Certified bond orders and spin densities of an acyclic C₁₂H₁₄ non-Kekulé diradical in the Hubbard model

The molecule is C₁₂H₁₄, with the SMILES [CH2]C([CH2])=CC=C(C=C)C=CC=C. Its 12 carbons, numbered in that order, have one π orbital each, and the 11 bonds are 1–2–3, 4–5–6–7–8, 9–10–11–12, 2–4 and 6–9. The Hamiltonian is H = −t Σ hᵢⱼ + U Σ nᵢ↑nᵢ↓, where hᵢⱼ = Σσ (c†ᵢσ cⱼσ + h.c.) hops along a bond. Here t = 1 and U = 6, so energies are in units of t.

Consider the lowest state of this finite lattice model with 12 π electrons and total spin S = Sᶻ = 1, or the equal mixture if there are several. We bound its expectation values of 12 local operators X, such as h₇₈, Sᶻ₁, n₁↑n₁↓ and S₇·S₈. A bond's order is ⟨hᵢⱼ⟩/2.

Bounds are rounded outwards (lower ones down, upper ones up, after a tiny safety margin that can shift even round values). Ratios and percentages come from the printed numbers.

The Hückel levels are ±2.099, ±1.777, ±1.481, ±0.889, ±0.676 and 0 (twice), so 12 free electrons leave an open shell, with two in the two orbitals at 0. A Lanczos vector of spin 1 over 627,264 determinants shows that the lowest triplet has ⟨H⟩ ≤ −4.6160, against −3.5554 for the best determinant found, a correlation energy of 1.0606. So that triplet's ⟨X⟩ lies between the least and greatest values over all moments that obey its ceiling on ⟨H⟩, make ⟨A†B⟩ a positive semidefinite matrix, and have ⟨A†Z⟩ = 0 for Z = Σnᵢ − 12 and the total Sᶻ − 1 and S⁺. They are also invariant under particle–hole conjugation and the symmetry (1↔3). A and B run over 1, cᵢσ, nᵢ, nᵢ↑nᵢ↓, cᵢ↑cᵢ↓ and the spins Sᵢ and the families below, together with adjoints, spin-rotated images and i ↔ j.

level | added | moments | ⟨H⟩ ≥ | room under the ceiling | room/correlation energy | seconds for all X
1 | nᵢ↓cᵢ↑ on the 12 atoms | 636 | −5.5328 | 0.9168 | 86% | 7.3
2 | Sᶻᵢcⱼ↑ + S⁻ᵢcⱼ↓ on the 11 bonds | 1194 | −4.9864 | 0.3704 | 35% | 24
3 | c†ᵢσ cⱼσ′ and cᵢσ cⱼσ′ on the 11 bonds | 1955 | −4.9127 | 0.2967 | 28% | 87
4 | stationarity conditions, ⟨[H, A†B]⟩ = 0, true of any eigenstate, for A and B of the form cᵢ↑ or nᵢ↓cᵢ↑ | 2097 | −4.9012 | 0.2852 | 27% | 170

Each end of each interval on ⟨X⟩ has its own verified certificate.

X | free electrons | level 1 | level 2 | level 3 | level 4 | symmetry-averaged trial state
h₁₂ | 1.269 | [−0.09, 1.37] | [0.20, 1.18] | [0.267, 1.138] | [0.368, 0.908] | 0.775
h₂₄ | 0.855 | [−0.41, 1.74] | [−0.04, 1.44] | [0.030, 1.361] | [0.108, 1.132] | 0.583
h₄₅ | 1.518 | [−0.40, 1.81] | [0.04, 1.57] | [0.135, 1.517] | [0.197, 1.200] | 0.872
h₅₆ | 1.038 | [−0.41, 1.73] | [−0.02, 1.46] | [0.060, 1.399] | [0.113, 1.156] | 0.688
h₇₈ | 1.714 | [−0.41, 1.87] | [0.02, 1.65] | [0.119, 1.604] | [0.214, 1.140] | 0.996
h₇₈ − h₂₄ | 0.859 | [−1.60, 1.75] | [−0.95, 1.30] | [−0.796, 1.222] | [−0.580, 0.927] | 0.413
Sᶻ₁ | 0.273 | [−0.31, 0.51] | [−0.21, 0.50] | [−0.143, 0.487] | [−0.120, 0.475] | 0.359
Sᶻ₂ | 0.000 | [−0.31, 0.50] | [−0.31, 0.37] | [−0.288, 0.330] | [−0.264, 0.278] | −0.175
n₁↑n₁↓ | 0.176 | [−0.001, 0.133] | [0.002, 0.087] | [0.004, 0.081] | [0.014, 0.056] | 0.031
n₂↑n₂↓ | 0.250 | [0.00, 0.29] | [0.017, 0.169] | [0.021, 0.157] | [0.049, 0.130] | 0.075
S₂·S₄ | −0.069 | [−0.75, 0.75] | [−0.66, 0.21] | [−0.630, 0.180] | [−0.602, 0.170] | −0.219
S₇·S₈ | −0.275 | [−0.75, 0.75] | [−0.74, 0.20] | [−0.727, 0.118] | [−0.676, 0.078] | −0.573

Level 1 proves that the interaction lowers ⟨n₁↑n₁↓⟩. No level proves that bond 7–8 has a higher order than 2–4, that the interaction lowers ⟨S₇·S₈⟩ or that the spin density on atom 2 is negative, as in the trial state. Subtracting level 4's intervals of h₇₈ and h₂₄ would give [−0.918, 1.032], 1.29 times as wide as bounding the difference itself. Stationarity narrows the intervals by 5% for S₂·S₄ up to 45% for n₁↑n₁↓.

A worse trial state raises the ceiling. At level 3 the interval for h₂₄ then grows like this:

ceiling raised by | room | interval | width/√room
0 | 0.2967 | [0.030, 1.361] | 2.4
0.3 | 0.5967 | [−0.227, 1.597] | 2.4
0.9 | 1.1967 | [−0.595, 1.846] | 2.2
4 | 4.2967 | [−1.725, 2.001] | 1.8

From the first row to the third, the width goes as the room to the power 0.43.